Interstitial ordering on the tetragonal lattice of chains, with V₁, V₂, V₃′ and W

The infinite tetragonal lattice of chains consists of the integer points (x, y, z), with metric R² = 3x² + 3y² + z². Each site has an occupation n = 0 or 1, and H = Σ V nᵢnⱼ + Σ W nᵢnⱼnₖ, counting each pair once, with couplings labelled by symmetry class. The particles model guest atoms in the parallel tunnels of a framework, ignoring any lower symmetry of the host. W acts on every image of the straight row (0,0,0), (0,0,1), (0,0,2) (1 per site).

class | R² | example | pairs per site
1 | 1 | (0,0,0) to (0,0,1) | 1
2 | 3 | (0,0,0) to (1,0,0) | 2
3′ | 4 | (0,0,0) to (0,0,2), Δz = ±2 | 1

Bound the least energy per site E₀ at each filling θ from 0 to 1, for (V₁, V₂, V₃′, W) = (8, 3, 5, −2), (5, −2, 2, −1), (8, 2, 3, −1), (6, 1, 7, −3) and (4, 1, 1, −1).

With spatial averages θ = ⟨n⟩, P = ⟨nᵢnⱼ⟩ and T = ⟨nᵢnⱼnₖ⟩, the energy per site is E = V₁P₁ + 2V₂P₂ + V₃′P₃′ + WT. An inequality that holds in every state of a small cluster can be averaged over all the cluster's symmetry images. That makes it a linear constraint on these moments in any configuration, periodic or not. Below, a, b, c, … are the values on a cluster's sites, in order, and brackets give the classes of their pairs. Coexisting domains of two structures attain the chord between their points (θ, E). Kanamori's method proves a chord to be E₀ by writing E minus the chord as a sum of nonnegative terms.

For (8, 3, 5, −2), E = 8P₁ + 6P₂ + 5P₃′ − 2T. A search of periodic cells suggests these structures, with moments (θ, P₁, P₂, P₃′, T):
I: the empty lattice; (0, 0, 0, 0, 0); E = 0
II: particles only where x + y − z ≡ 0 mod 3 (3-site cell); (1/3, 0, 0, 0, 0); E = 0
III: particles only where 2x + 2y + z ≡ 0, 1 mod 4 (4-site cell); (1/2, 1/4, 0, 0, 0); E = 2
IV: vacancies only where x + y − z ≡ 0 mod 3 (3-site cell); (2/3, 1/3, 1/3, 1/3, 0); E = 19/3
V: the full lattice; (1, 1, 1, 1, 1); E = 17

On the straight row a (0,0,0), b (0,0,1), c (0,0,2) [ab, bc in class 1; abc in T], ⟨ab(1−c) + bc(1−a)⟩ = 2P₁ − 2T, so L₁ = P₁ − T ≥ 0.
Chord I–II is exact, as E = 2L₁ + 6P₁ + 6P₂ + 5P₃′ ≥ 0.
On the straight row a (0,0,0), b (0,0,1), c (0,0,2) [ab, bc in class 1; ac in 3′; abc in T], L₂ = ⟨(1−a)(1−b)(1−c)⟩ = 1 − 3θ + 2P₁ + P₃′ − T ≥ 0.
Chord II–III is exact, as E − (12θ − 4) = 4L₂ + 6P₂ + P₃′ + 2T ≥ 0.
On (0,0,0), (0,0,2) [in class 3′], L₃ = ⟨(1−a)(1−b)⟩ = 1 − 2θ + P₃′ ≥ 0.
On (0,0,0), (1,0,0) [in class 2], L₄ = ⟨(1−a)(1−b)⟩ = 1 − 2θ + P₂ ≥ 0.
Chord III–IV is exact, as E − (26θ − 11) = 4L₂ + L₃ + 6L₄ + 2T ≥ 0.
On (0,0,0), (0,0,1) [in class 1], L₅ = ⟨(1−a)(1−b)⟩ = 1 − 2θ + P₁ ≥ 0.
Chord IV–V is exact, as E − (32θ − 15) = 2L₂ + 3L₃ + 6L₄ + 4L₅ ≥ 0.

So at chemical potential μ the ground state has θ = 1/3 for 0 < μ < 12, θ = 1/2 for 12 < μ < 26 and θ = 2/3 for 26 < μ < 32. A linear program at fixed θ also bounds E₀, starting from the range that the one-site moment leaves each term alone (Fréchet's inequalities). The table gives its bound at the θ of II, III and IV as larger clusters are admitted, and the worst gap there, relative to the 5/2 by which III beats a random arrangement with the same θ, which has E = 9/2.

θ | 1/3 | 1/2 | 2/3 | gap
each term alone (Fréchet) | −2/3 | −1 | 5 | 120%
plus L on ≤ 3 sites | 0 | 2 | 19/3 | 0

For (5, −2, 2, −1), E = 5P₁ − 4P₂ + 2P₃′ − T. The candidates are:
I: θ = 0, E = 0
VI: particles only where z ≡ 0 mod 3 (3-site cell); (1/3, 0, 1/3, 0, 0); E = −4/3
VII: particles only where z ≡ 0 mod 2 (2-site cell); (1/2, 0, 1/2, 1/2, 0); E = −1
VIII: vacancies only where z ≡ 0 mod 3 (3-site cell); (2/3, 1/3, 2/3, 1/3, 0); E = −1/3
V: θ = 1, E = 2

On the sites of L₄, L₆ = ⟨b(1−a)⟩ = θ − P₂ ≥ 0.
Chord I–VI is exact, as E + 4θ = L₁ + 4L₆ + 4P₁ + 2P₃′ ≥ 0.
Chord VI–VII is exact, as E − (2θ − 2) = 2L₂ + 4L₆ + P₁ + T ≥ 0.
Chord VII–VIII is exact, as E − (4θ − 3) = 2L₂ + L₅ + 4L₆ + T ≥ 0.
Chord VIII–V is exact, as E − (7θ − 5) = L₂ + L₃ + 3L₅ + 4L₆ ≥ 0.
So θ = 1/3 for −4 < μ < 2, θ = 1/2 for 2 < μ < 4 and θ = 2/3 for 4 < μ < 7.

For (8, 2, 3, −1), E = 8P₁ + 4P₂ + 3P₃′ − T. The candidates are:
I: θ = 0, E = 0
II: θ = 1/3, E = 0
IX: particles only where x + y + z ≡ 0 mod 2 (2-site cell); (1/2, 0, 0, 1/2, 0); E = 3/2
IV: θ = 2/3, E = 5
V: θ = 1, E = 14

Chord I–II is exact, as E = L₁ + 7P₁ + 4P₂ + 3P₃′ ≥ 0.
Chord II–IX is exact, as E − (9θ − 3) = 3L₂ + 2P₁ + 4P₂ + 2T ≥ 0.
Chord IX–IV is exact, as E − (21θ − 9) = 3L₂ + 4L₄ + 2L₅ + 2T ≥ 0.
Chord IV–V is exact, as E − (27θ − 13) = L₂ + 2L₃ + 4L₄ + 6L₅ ≥ 0.
So θ = 1/3 for 0 < μ < 9, θ = 1/2 for 9 < μ < 21 and θ = 2/3 for 21 < μ < 27. At θ = 1/2 the linear program's bound, with Fréchet's inequalities always kept, drops from 3/2 to 0 without L₂. No other single L matters there.

For (6, 1, 7, −3), E = 6P₁ + 2P₂ + 7P₃′ − 3T. The candidates are:
I: θ = 0, E = 0
II: θ = 1/3, E = 0
III: θ = 1/2, E = 3/2
V: θ = 1, E = 12

Chord I–II is exact, as E = 3L₁ + 3P₁ + 2P₂ + 7P₃′ ≥ 0.
Chord II–III is exact, as E − (9θ − 3) = 3L₂ + 2P₂ + 4P₃′ ≥ 0.
Chord III–V is exact, as E − (21θ − 9) = 3L₂ + 4L₃ + 2L₄ ≥ 0.
So θ = 1/3 for 0 < μ < 9 and θ = 1/2 for 9 < μ < 21. At θ = 1/2 the linear program's bound drops from 3/2 to 0 without L₂. No other single L matters there.

For (4, 1, 1, −1), E = 4P₁ + 2P₂ + P₃′ − T. The candidates are:
I: θ = 0, E = 0
II: θ = 1/3, E = 0
IX: θ = 1/2, E = 1/2
V: θ = 1, E = 6

Chord I–II is exact, as E = L₁ + 3P₁ + 2P₂ + P₃′ ≥ 0.
Chord II–IX is exact, as E − (3θ − 1) = L₂ + 2P₁ + 2P₂ ≥ 0.
Chord IX–V is exact, as E − (11θ − 5) = L₂ + 2L₄ + 2L₅ ≥ 0.
So θ = 1/3 for 0 < μ < 3 and θ = 1/2 for 3 < μ < 11. At θ = 1/2 the linear program's bound drops from 1/2 to 0 without L₂. No other single L matters there.

The searches whose results were kept took 0.8 s.